A moment bootstrap for the Kondo lattice model on the triangular lattice at n = 1

Spin-½ electrons move on an infinite two-dimensional lattice. Each site i also has a localized spin ½, labelled i′. The bond vectors, in the lattice basis, are (1,0), (0,1), (1,1). Each site has six bonds.

  H = −Σ_bonds t T_ij + Σ_sites J_K S_i·S_i′,

with T_ij = Σ_σ (c†_iσ c_jσ + h.c.), n_i = n_i↑ + n_i↓ and S_i the spin at i. Here t = 1 and J_K = −8. There is n = 1 electron per site, and e is the ground-state energy per site. Which families of operators raise the lower bound on e most?

Bounds on e are rounded outwards (lower ones down, upper ones up). Gaps and percentages come from the rounded bounds.

For any operators O_a, the matrix ⟨O_a† O_b⟩ is positive semidefinite. The expectation values (moments) of a ground state averaged over the symmetries of H obey this. So the least energy of all symmetric moments that do, and that have the given density, is a lower bound, which a sum of squares certifies. Sites are named by position, so 10 is the site at (1,0). The equation of motion
  [c↑(11), H] = −[c↑(00) + c↑(01) + c↑(10) + c↑(12) + c↑(21) + c↑(22)] − 4(S(11′)·σ c(11))↑
suggests which O to try, with σ the Pauli matrices.

Positive density matrices on single bonds, kept throughout, give e ≥ −6.5931. At that optimum the amplitudes g = ⟨c†_i↑ c_j↑⟩ around the unprimed orbital of a site have Σg² = 6 × 0.4703² ≈ 1.327, above Pauli's limit ⟨n↑⟩(1 − ⟨n↑⟩) = 0.500 × 0.500 ≈ 0.250. Operators are taken from windows: those of radius 0 to 3, counted in bonds, around the sites 00 01 hold 2, 10, 24 and 44 sites. Taking as O every c_i and c†_i in the largest window gives −3.9525. That optimum has Σg² = 6 × 0.1693² ≈ 0.172. The orbital is empty, spin up, spin down or doubly occupied with probabilities 0.020, 0.480, 0.480 and 0.020, for which Cauchy–Schwarz allows 0.480(√0.020 + √0.020)² ≈ 0.038, so no state has these moments. Adding b_iσ = (2n_i,−σ − 1)c_iσ and S_i′ c_i gives −3.1860. With windows of radius 0, 1, 2 and 3 this bound is −6.5931, −3.2524, −3.2047 and −3.1860.

Upper bounds come from trial states. Uncorrelated sites, filled at random so as to minimize just the on-site terms, have energy −2. A Fermi sea among frozen local spins (hardly any net spin) gives e ≤ −2.8120. Separate strips holding 11/15 of the bonds, in matrix-product states of bond dimension 50, give e ≤ −2.6807. A gap is the distance from a lower bound to −2.8120, relative to the energy −2 + 2.8120 = 0.8120 gained over the uncorrelated sites.

Each round now tries every remaining family and keeps the best. One-site operators fill the window of radius 1, and the others that of radius 0, which has 1 bond. Here a pair i, j is a bond; ñ_i = n_i − 1. Adjoints and all spin components are included, and an index may be primed. A ground state also has ⟨[H, O]⟩ = 0, which is tried for number-conserving O of low degree whose equation needs no new moments. Each entry is the rise of the rounded lower bound, in percent of the distance 0.3740 from −3.1860 to the upper bound, and 0 stands for anything under 0.05.
family | new moments at first | round 1 | round 2 | round 3 | round 4 | round 5 | round 6
{n_i, n_i², S_i S_i′, S_i, c†_i c_j} | 61 | 0 | 0.1 | 0 | 0 | 0 | 0
{c_i c_i, c_i c_j} | 7 | 0 | 0 | 0 | 0 | 0 | 0
ñ_i c_j | 72 | 0.1 | 0.3 | 0 | 0 | 0.7 | kept
S_i c_j | 192 | 3.6 | kept | kept | kept | kept | kept
c†_i c_j c_j | 72 | 0.2 | 0.2 | 0.1 | 0.1 | kept | kept
S_i S_j | 0 | 0 | 0 | 0 | 0 | 0 | 0
ñ_i ñ_j | 0 | 0 | 0 | 0 | 0 | 0 | 0
{c†_i b_j, b†_i b_j} | 0 | 0 | 0 | 0 | 0 | 0 | 0
S_i b_j | 192 | 1.6 | 4.1 | kept | kept | kept | kept
ñ_i b_j | 72 | 0.1 | 0.2 | 0 | 0 | 0 | 0.3
⟨[H, O]⟩ = 0 | 0 | no equations | 0.1 | 0.2 | kept | kept | kept
Once S_i c_j is in, the gain from S_i b_j grows from 1.6% to 4.1%. Once c†_i c_j c_j is in, the gain from ñ_i c_j grows from 0% to 0.7%.

In the ladder each row adds to those above it. The last columns are some uncertified means at one optimum. Sums and limits use their unrounded values.
added | moments | largest matrix | seconds for this solve alone | lower bound | gap | S_i·S_i′ | T_ij | Σg² | its Cauchy–Schwarz limit
bonds only | 36 | 10 | <0.1 | −6.5931 | 466% | 0.119 | 1.881 | 1.327 | 0.245
c_i | 54 | 44 | <0.1 | −3.9525 | 140% | 0.240 | 0.677 | 0.172 | 0.038
{b_i, S_i′ c_i} | 162 | 132 | 1 | −3.1860 | 46% | 0.190 | 0.556 | 0.116 | 0.181
S_i c_j | 354 | 136 | 1 | −3.1727 | 44% | 0.187 | 0.560 | 0.118 | 0.188
S_i b_j | 540 | 140 | 2 | −3.1575 | 43% | 0.185 | 0.560 | 0.118 | 0.191
⟨[H, O]⟩ = 0 | 540 | 140 | 2 | −3.1569 | 42% | 0.185 | 0.558 | 0.117 | 0.190
c†_i c_j c_j | 612 | 142 | 2 | −3.1564 | 42% | 0.185 | 0.558 | 0.117 | 0.190
ñ_i c_j | 684 | 144 | 2 | −3.1539 | 42% | 0.186 | 0.556 | 0.116 | 0.189
ñ_i b_j | 753 | 146 | 2 | −3.1529 | 42% | 0.186 | 0.556 | 0.116 | 0.189
all the others at once | 894 | 146 | 2 | −3.1529 | 42% | 0.186 | 0.556 | 0.116 | 0.189
A spin with six neighbours has Σ_j S_i·S_j ≥ −2. In the row 'c_i', the unprimed orbital of a site holds a spin with probability 0.960, which allows −1.920, yet the sum is −2.912. The later rows respect this to 0.01 on that orbital.

From the bound −3.1529 after round 6, leaving out c_i costs 1.8485; {b_i, S_i′ c_i} costs 0.5807; S_i c_j costs 0.0256; S_i b_j costs 0.0136; ñ_i c_j costs 0.0034; ⟨[H, O]⟩ = 0 costs 0.0027; c†_i c_j c_j costs 0.0027; ñ_i b_j costs 0.0010.

The gap 0.3409 of the best bound splits among the terms of H by the difference of their uncertified means:
term | coefficient per site | mean in the bound | in the best trial state | part of the gap
S_i·S_i′ | −8 | 0.1857 | 0.1789 | 0.054
T_ij | −3 | 0.5558 | 0.4603 | 0.287

Result: −3.1529 ≤ e ≤ −2.8120, a gap of 42%.